N-representability conditions along a potential curve: starting from 8 electrons in 6 orbitals of thioacetone

We compare three geometries.
A. Thioacetone (C₃H₆S, SMILES CC(C)=S, with its heavy atoms numbered from the left). Its heavy atoms lie in the xy plane. Bond lengths in Å: C2–C3 1.49; C2–S 1.62.
B. Thioacetone, with its C2–C3 bond stretched from 1.49 to 1.95 Å. Its heavy atoms lie in the xy plane. Bond lengths in Å: C2–S 1.62.
C. Thioacetone, with its C2–C3 bond stretched from 1.49 to 3.20 Å. Its heavy atoms lie in the xy plane. Bond lengths in Å: C2–S 1.62.

We keep 8 electrons in 6 atom-centred combinations of RHF/6-31G* orbitals, and freeze the other 32. They are 1 = s(S), 2 = pz(C2), 3 = pz(S), 4 = sp(C2→C3), 5 = sp(C3→C2), 6 = p(S). At C, 5 = p(C3→C2).

H = Σ h_pq E_pq + ½ Σ (pq|rs)(E_pq E_rs − δ_qr E_ps), where E_pq = a_p†a_q + b_p†b_q, and a and b annihilate up and down electrons. Our bounds are for this finite model, defined by these rounded integrals, with h_pq = h_qp, (pq|rs) = (qp|rs) = (rs|pq) and all others zero. Repulsion integrals under 3 were replaced by their mean field. All energies are in millihartree. H leaves out the nuclear repulsion and the frozen electrons' energy, which change with the geometry, so only the gaps can be compared between geometries. Each integral is given at A/B/C.
h11 = −3219/−3202/−3161, h22 = −2596/−2510/−2396, h33 = −2824/−2811/−2767, h44 = −2783/−2636/−2444, h55 = −2268/−1958/−1496, h66 = −2833/−2813/−2762, h14 = 33/43/43, h15 = −7/−6/−20, h16 = −21/−18/−14, h23 = −98/−98/−98, h45 = −503/−232/−32, h46 = −77/−88/−95, h56 = 8/8/16
(11|11) = 556/557/560, (11|22) = 247/247/246, (11|33) = 457/460/462, (11|44) = 237/234/225, (11|55) = 184/164/130, (11|66) = 460/461/462, (22|22) = 612/613/614, (22|33) = 288/288/286, (22|44) = 614/578/538, (22|55) = 376/299/201, (22|66) = 274/275/274, (33|33) = 468/473/476, (33|44) = 274/268/256, (33|55) = 208/181/140, (33|66) = 415/418/420, (44|44) = 837/736/646, (44|55) = 511/391/239, (44|66) = 270/266/255, (55|55) = 792/680/537, (55|66) = 207/183/143, (66|66) = 466/467/469
(13|13) = 87/88/89, (16|16) = 91/91/91, (23|23) = 6/5/5, (24|24) = 65/55/54, (25|25) = 0/0/4, (36|36) = 26/26/26, (45|45) = 16/11/6, (46|46) = 3/4/4
(11|15) = 4/3/0, (11|23) = −8/−9/−9, (11|45) = 0/0/−5, (11|56) = 3/0/0, (22|14) = 0/0/−4, (22|15) = −5/−4/−4, (22|16) = 0/0/−3, (22|23) = −11/−10/−10, (22|45) = 0/−9/−15, (22|46) = −5/0/5, (33|14) = −3/−5/−6, (33|45) = 0/0/−6, (33|46) = 5/6/7, (44|14) = 0/0/−3, (44|15) = −7/−5/0, (44|16) = 6/4/4, (44|23) = −19/−16/−13, (44|45) = 23/3/−10, (44|46) = −20/−13/−4, (44|56) = −3/0/0, (55|15) = −11/−8/−3, (55|16) = 13/11/6, (55|23) = −8/−3/0, (55|45) = 21/0/−8, (55|46) = −11/−7/−4, (55|56) = 0/5/8, (66|14) = −3/−5/−6, (66|45) = 0/0/−6, (66|46) = 5/6/7, (66|56) = 3/0/0
(12|13) = −8/−8/−8, (12|24) = −3/−3/−3, (13|24) = 5/4/5, (13|25) = 0/0/3, (13|34) = −3/−5/−4, (13|35) = 0/0/3, (14|16) = −4/−4/−4, (16|46) = −3/−4/−4, (16|56) = 0/0/3, (23|46) = 3/3/0, (24|25) = 0/0/5, (24|34) = −6/−6/−5, (24|36) = 3/3/0

We want one set of conditions that bounds the energy E of the lowest singlet well at all three geometries. Which are needed where? The variational 2-RDM (two-electron reduced density matrix) lower bound, or bootstrap, is a semidefinite program. Its unknowns are the one- and two-body moments (expectation values), and it minimizes ⟨H⟩ under conditions that the true state meets. The moments that it finds, the minimizer, need not be those of any state. They can be taken real, and averaged over spin rotations and the changes of orbitals' signs that leave H unchanged. We start with the sum rules ⟨N⟩ = 8, ⟨E_pq N⟩ = 8⟨E_pq⟩ and ⟨S²⟩ = 0, and with ⟨O†O⟩ ≥ 0 for every O that removes two electrons (the P condition), adds two (Q) or moves one (G). At each step we try further conditions, going on to larger ones, up to a limit, if none gains much. We shortlist them by their results, and from that list keep the cheapest that lowers the largest gap at least three quarters as much as the best.

For orbital 1, say, α1 = a1†a1, β1 = b1†b1, α1′ = 1 − α1, n1 = E11, m1 = 2 − n1, q1 = n1 − 1, S1 is its spin, and z1 and s1 project on zero and single occupation. Numbers are computed in floating point unless they are called proved. Proved bounds are rounded outwards. Unproved energies and gains can be off by 1 in their last digit, as we round them so that they add up. Working uses the printed numbers, an expectation value given without working uses the unrounded moments, and a 0 may be a small number rounded.

The upper bounds come from trial states. Their main configurations are given as the number of electrons in each orbital, with their weights rounded down.
At A, the lowest singlet eigenvector is at −14204.026, with 211112 34.8%, 202112 18.2%, 211202 12.6%, 211022 12.6%, 202202 8.1%, 202022 5.4%.
At B, the lowest singlet eigenvector is at −13439.957, with 211112 39.7%, 202112 17.9%, 211202 10.9%, 211022 9.8%, 202202 6.9%, 220112 4.0%.
At C, the lowest singlet eigenvector is at −12708.475, with 211112 42.7%, 202112 17.8%, 202211 10.7%, 211211 6.0%, 211202 5.4%, 220112 4.2%.

Step 1. P, Q and G leave gaps of 1.512, 2.404 and 4.877.

We look at A. We show a few of the moments, rounded, in units of 10⁻⁴. We mostly pick ones that differ a lot from the trial state's, or that a test below depends on.
moment | meaning | trial state | minimizer
S2·S3 | spin correlation of pz(C2) and pz(S) | −4576 | −4608
S2·S4 | spin correlation of pz(C2) and sp(C2→C3) | 149 | 209
S2·S5 | spin correlation of pz(C2) and sp(C3→C2) | −156 | −207
S3·S4 | spin correlation of pz(S) and sp(C2→C3) | −158 | −211
S3·S5 | spin correlation of pz(S) and sp(C3→C2) | 147 | 206
E54² | a pair from sp(C2→C3) to sp(C3→C2) | 4123 | 4087
E42E43 | electrons from pz(C2) to sp(C2→C3) and from pz(S) to sp(C2→C3) | 65 | 200
Against the trial state, the minimizer changes the terms of H that move no electrons by −2.87. Among the others, it saves most on moving two electrons from pz(C2) and pz(S) to sp(C2→C3) (−0.16), then a pair from sp(C2→C3) to sp(C3→C2) (−0.06).

To find the numbered tests, we scan thousands of simple inequalities at the minimizer, and pick a few that it breaks, favouring short ones with a large estimated gain. For contrast, we sometimes add one that it meets.

Erdahl's T2 condition is ⟨O†O + OO†⟩ ≥ 0 for any sum O of products of a creator followed by two annihilators. The three-body terms cancel.
(1) This tests the spins and occupations of pz(C2), pz(S) and sp(C2→C3) with the T2 operators u = b3†a2a3 and v = b4†a2a4, writing (u,v) for ⟨u†v + vu†⟩.
(u,u) = ⟨α2α3β3′ + α2′α3′β3⟩ = ⟨½ s3 + ⅔ S2·S3⟩ = ½(6148) + ⅔(−4608) = 2
(v,v) = ⟨α2α4β4′ + α2′α4′β4⟩ = ⟨½ s4 + ⅔ S2·S4⟩ = ½(5781) + ⅔(209) ≈ 3030
(u,v) = ⟨−a3†b4†b3a4⟩ = ⟨⅔ S3·S4⟩ = ⅔(−211) ≈ −141
For O = 20u + v, (O,O) = 400(2) + 3030 + 40(−141) = −1810, which is impossible. The trial state gives 1148.

We look at B.
moment | meaning | trial state | minimizer
S2·S3 | spin correlation of pz(C2) and pz(S) | −4698 | −4753
S2·S4 | spin correlation of pz(C2) and sp(C2→C3) | 261 | 374
S3·S4 | spin correlation of pz(S) and sp(C2→C3) | −286 | −384
S3·S5 | spin correlation of pz(S) and sp(C3→C2) | 258 | 367
E42E43 | electrons from pz(C2) to sp(C2→C3) and from pz(S) to sp(C2→C3) | 83 | 285
Against the trial state, the minimizer changes the terms of H that move no electrons by −4.42. Among the others, it saves most on moving two electrons from pz(C2) and pz(S) to sp(C2→C3) (−0.24), then a pair from pz(C2) to sp(C2→C3) (−0.22).

(2) The spin of pz(C2) can couple to pz(S) only while that holds one electron, and S2·S3 is −¾ in a singlet and ¼ in a triplet. So S2·S3 ≥ −¾ s3.
⟨¾ s3 + S2·S3⟩ = ¾(6352) + (−4753) = 11, so it holds. The trial state gives 24.7.

(3) This tests the spins and occupations of pz(C2), pz(S) and sp(C2→C3) with the T2 operators u = b3†a2a3, v = b2†a2a3 and w = b4†a2a4.
(u,u) = ⟨α2α3β3′ + α2′α3′β3⟩ = ⟨½ s3 + ⅔ S2·S3⟩ = ½(6352) + ⅔(−4753) ≈ 7.3
(v,v) = ⟨α2β2′α3 + α2′β2α3′⟩ = ⟨½ s2 + ⅔ S2·S3⟩ = ½(6369) + ⅔(−4753) ≈ 15.8
(w,w) = ⟨α2α4β4′ + α2′α4′β4⟩ = ⟨½ s4 + ⅔ S2·S4⟩ = ½(6405) + ⅔(374) ≈ 3452
(u,v) = ⟨b3†b2 − b3†b2α2 − b3†b2α3⟩ = ⟨−½ E32n3 + ½ E32m2⟩ = −½(6113) + ½(6127) = 7
(u,w) = ⟨−a3†b4†b3a4⟩ = ⟨⅔ S3·S4⟩ = ⅔(−384) = −256
(v,w) = ⟨−a3†b4†b2a4⟩ = ⟨−⅙ E32 − ⅙ E32q4 − ⅓ E42E34⟩ = −⅙(8897) − ⅙(715) − ⅓(−4984) ≈ 59
For O = 14u − 5v + w, (O,O) = 196(7.3) + 25(15.8) + 3452 − 140(7) + 28(−256) − 10(59) ≈ −3460, which is impossible. The trial state gives 1193. Mixing in 3460/4653 ≈ 74% of the trial state would repair it, so alone it can close at most that much of the gap.

We look at C.
moment | meaning | trial state | minimizer
q2 | excess electrons in pz(C2) | −2925 | −2864
s2 | pz(C2) singly occupied | 5917 | 6009
S2·S4 | spin correlation of pz(C2) and sp(C2→C3) | 449 | 638
S2·S5 | spin correlation of pz(C2) and p(C3→C2) | −503 | −679
E42² | a pair from pz(C2) to sp(C2→C3) | −361 | −576
Against the trial state, the minimizer changes the terms of H that move no electrons by −7.15. Among the others, it saves most on moving a pair from pz(C2) to sp(C2→C3) (−1.16), then two electrons from pz(C2) and pz(S) to sp(C2→C3) (−0.36).

(4) X = q2 + q3, the electrons in pz(C2) and pz(S) less 2, takes integer values, so X² ≥ X.
⟨X⟩ = ⟨q2 + q3⟩ = −2864 + 3015 = 151
⟨X²⟩ = ⟨2 − s2 − s3 + 2 q2q3⟩ = 20000 − 6009 − 5918 + 2(−3990) = 93
⟨½X(X − 1)⟩ = ½(93) − ½(151) = −29, which is impossible. The trial state gives 26.1. So alone it can close at most 29/55.1 ≈ 53% of the gap.

(5) This tests the amplitude for moving a pair from pz(C2) to sp(C2→C3) with the T2 operators u = a4†a2a3, v = b2†a3b4 and w = b4†a2b3.
(u,u) = ⟨α2α3α4′ + α2′α3′α4⟩ = ⟨¼ + ¼ q2q3 − ¼ q2q4 − ¼ q3q4 + ⅓ S2·S3 − ⅓ S2·S4 − ⅓ S3·S4⟩ = 44
(v,v) = ⟨β2′α3β4 + β2α3′β4′⟩ = ⟨¼ − ¼ q2q3 − ¼ q2q4 + ¼ q3q4 + ⅓ S2·S3 − ⅓ S2·S4 − ⅓ S3·S4⟩ = 2809
(w,w) = ⟨α2β3β4′ + α2′β3′β4⟩ = ⟨¼ + ¼ q2q3 − ¼ q2q4 − ¼ q3q4 − ⅓ S2·S3 + ⅓ S2·S4 − ⅓ S3·S4⟩ = 3399
(u,v) = ⟨−a4†b4†b2a2⟩ = ⟨−½ E42²⟩ = 288
(u,w) = ⟨a3†b4†b3a4⟩ = ⟨−⅔ S3·S4⟩ = 451
(v,w) = 0
For O = 9u − v − w, (O,O) = 81(44) + 2809 + 3399 − 18(288) − 18(451) + 2(0) = −3530, which is impossible. The trial state gives 2370. So alone it can close at most 3530/5900 ≈ 60% of the gap.

T1 is like T2, but for products of three annihilators. T2′ extends T2 by letting each of its two squares add its own single annihilators, on any of the same orbitals, to O. Three sets in braces give the orbitals for each of O's three factors. Doublet or quartet limits O to that spin. We can ask that a few orbitals have a positive reduced density matrix, with only the electron numbers and spins that the other orbitals can complete. Its higher moments are new unknowns, shared with any other condition on those orbitals.
A condition's cost is its number of Lagrange multipliers: one for an equation or inequality, and r(r + 1)/2 for each spin block with r rows, which makes 2034 for P, Q and G. Its gain is the rise in the bound when we add it and solve again.
condition | cost | gain at A | gain at B | gain at C | largest gap
(3) alone | 1 | 0.121 | 0.288 | 0.284 | 4.593
(5) alone | 1 | 0.000 | 0.000 | 0.579 | 4.298
(4) alone | 1 | 0.000 | 0.003 | 0.148 | 4.729
density matrix of {2,3} | 15 | 0.000 | 0.003 | 0.153 | 4.724
T2 on {2,4}†{3}{2,4} | 46 | 0.115 | 0.201 | 0.651 | 4.226
T2′ on {4,5}†{2}{3} | 81 | 0.119 | 0.236 | 0.601 | 4.276
density matrix of {2,3,4} | 91 | 0.779 | 1.208 | 2.139 | 2.738
quartet T1 | 210 | 0.000 | 0.000 | 0.000 | 4.877
doublet T1 on {2,5}{4,6}{2,3,4,5} | 253 | 0.400 | 0.715 | 1.655 | 3.222
density matrices of {2,3,4}, {2,4,5} and {4,5,6} | 273 | 1.338 | 1.888 | 3.171 | 1.706
We keep the density matrices of {2,3,4}, {2,4,5} and {4,5,6}, and the gaps become 0.174, 0.516 and 1.706.

Step 2. The largest gap is at C.
moment | meaning | trial state | minimizer
q5 | excess electrons in p(C3→C2) | −216 | −182
S3·S6 | spin correlation of pz(S) and p(S) | 14 | 28
S4·S6 | spin correlation of sp(C2→C3) and p(S) | −233 | −256
E46 | an electron from p(S) to sp(C2→C3) | 3682 | 3730
E51 | an electron from s(S) to p(C3→C2) | 727 | 768

Braces limit O to some orbitals.
To search for good orbitals for a type of condition, we estimate the gains of many choices at one geometry, solve with up to three of the most promising, and list the best at that geometry. Other candidates may just take the orbitals of a numbered test. In all we solve with 16 conditions, and list 7.
condition | cost | gain at A | gain at B | gain at C | largest gap
T1 on {1,2,3} | 37 | 0.000 | 0.000 | 0.000 | 1.706
T1 on {1,4,5,6} | 220 | 0.000 | 0.000 | 0.044 | 1.662
density matrices of {1,2,4}, {1,4,5} and {1,5,6} | 273 | 0.018 | 0.027 | 0.044 | 1.662
doublet T1 on {2,4}{2,4,5}{3,4,5,6} | 300 | 0.004 | 0.008 | 0.053 | 1.653
doublet T1 on {2,4,6}{4,5,6}{2,3,4,5} | 595 | 0.009 | 0.020 | 0.365 | 1.341
T1 on {2,4,6}{4,5,6}{2,3,5,6} | 650 | 0.009 | 0.020 | 0.365 | 1.341
quartet T2 on {1,4,5,6}†{2,4,5,6}{3,4,5,6} | 820 | 0.022 | 0.061 | 0.477 | 1.229
We keep doublet T1 on {2,4,6}{4,5,6}{2,3,4,5}, and the gaps become 0.165, 0.496 and 1.341.

Step 3. The largest gap is at C.
moment | meaning | trial state | minimizer
z1 | s(S) empty | 4 | 7
S2·S6 | spin correlation of pz(C2) and p(S) | −16 | −29
S3·S6 | spin correlation of pz(S) and p(S) | 14 | 27
E46 | an electron from p(S) to sp(C2→C3) | 3682 | 3717
E51n5 | an electron from s(S) to p(C3→C2), times electrons in p(C3→C2) | 465 | 528

(6) This tests the amplitude for moving an electron from s(S) to p(C3→C2) with the T2 operators u = b1†a1a5, v = b1†a2a3 and w = b5†a1a5.
(u,u) = ⟨α1β1′α5 + α1′β1α5′⟩ = ⟨½ m1 − z1 + ⅔ S1·S5⟩ = ½(82) − 7 + ⅔(−27) = 16
(v,v) = ⟨β1′α2α3 + β1α2′α3′⟩ = ⟨¼ − ¼ q2 − ¼ q3 + ¼ m1q2 + ¼ m1q3 + ¼ q2q3 + ⅓ S1·S2 + ⅓ S1·S3 + ⅓ S2·S3⟩ = 2500 − ¼(−2891) − ¼(2963) + ¼(−10) + ¼(43) + ¼(−4005) + ⅓(−2) + ⅓(2) + ⅓(−4369) ≈ 33
(w,w) = ⟨α1α5β5′ + α1′α5′β5⟩ = ⟨½ s5 + ⅔ S1·S5⟩ = ½(8259) + ⅔(−27) = 4111.5
(u,v) = ⟨a2†a3†a5a1⟩ = ⟨⅙ E21E35 − ⅙ E31E25⟩ = ⅙(−32) − ⅙(−66) ≈ 5.7
(u,w) = ⟨b5†b1α1′ − b5†b1α5⟩ = ⟨−½ E51n5 + ½ E51m1⟩ = −½(528) + ½(0) = −264
(v,w) = 0
For O = 15u − 2v + w, (O,O) = 225(16) + 4(33) + 4111.5 − 60(5.7) + 30(−264) − 4(0) = −418.5, which is impossible. The trial state gives 183.

We solve with 19 conditions, and list 9.
condition | cost | gain at A | gain at B | gain at C | largest gap
(6) with any coefficients | 6 | 0.001 | 0.001 | 0.021 | 1.320
density matrices of {1,4,5} and {1,5,6} | 182 | 0.012 | 0.020 | 0.034 | 1.307
doublet T1 on {2,3,4,6} | 210 | 0.000 | 0.000 | 0.004 | 1.337
density matrix of {2,3,4,6} | 507 | 0.081 | 0.290 | 0.649 | 0.692
T2′ on {2,3,4,6}†{2,3}{3,4} | 744 | 0.020 | 0.030 | 0.054 | 1.287
T2 on {3,5,6}†{2,3}{2,3,4,6} | 786 | 0.000 | 0.000 | 0.008 | 1.333
T1 on {1,2,4,5,6} | 875 | 0.000 | 0.007 | 0.118 | 1.223
density matrices of {2,3,4,6} and {2,4,5,6} | 1014 | 0.110 | 0.370 | 0.913 | 0.428
T2 on {4,5,6}†{2,3}{1,4,5,6} | 1476 | 0.013 | 0.022 | 0.121 | 1.220
We keep the density matrices of {2,3,4,6} and {2,4,5,6}, and the gaps become 0.055, 0.126 and 0.428.

The non-parallelity error, the largest gap less the smallest, has gone from 3.365 to 0.373. For comparison, P, Q and G would leave 0.121, 0.419 and 1.032 with all of T1 at a cost of 2695, or 0.005, 0.032 and 0.110 with all of T2′ at a cost of 30201.

For the conditions that we kept, the Lagrange multipliers write H as a constant plus terms with nonnegative expectation values (a sum-of-squares certificate, too long to print). Rounding them and the trial states, checking in exact arithmetic and rounding the result outwards proves −14204.081 ≤ E(A) ≤ −14204.026, −13440.083 ≤ E(B) ≤ −13439.956 and −12708.903 ≤ E(C) ≤ −12708.475.
Evaluating the certificate in the trial state shows where the remaining gap at C is, rounded so as to add up: 0.024 in P, 0.073 in Q, 0.161 in G, 0.005 in the density matrices of {2,3,4}, {2,4,5} and {4,5,6}, 0.009 in doublet T1 on {2,4,6}{4,5,6}{2,3,4,5} and 0.156 in the density matrices of {2,3,4,6} and {2,4,5,6}.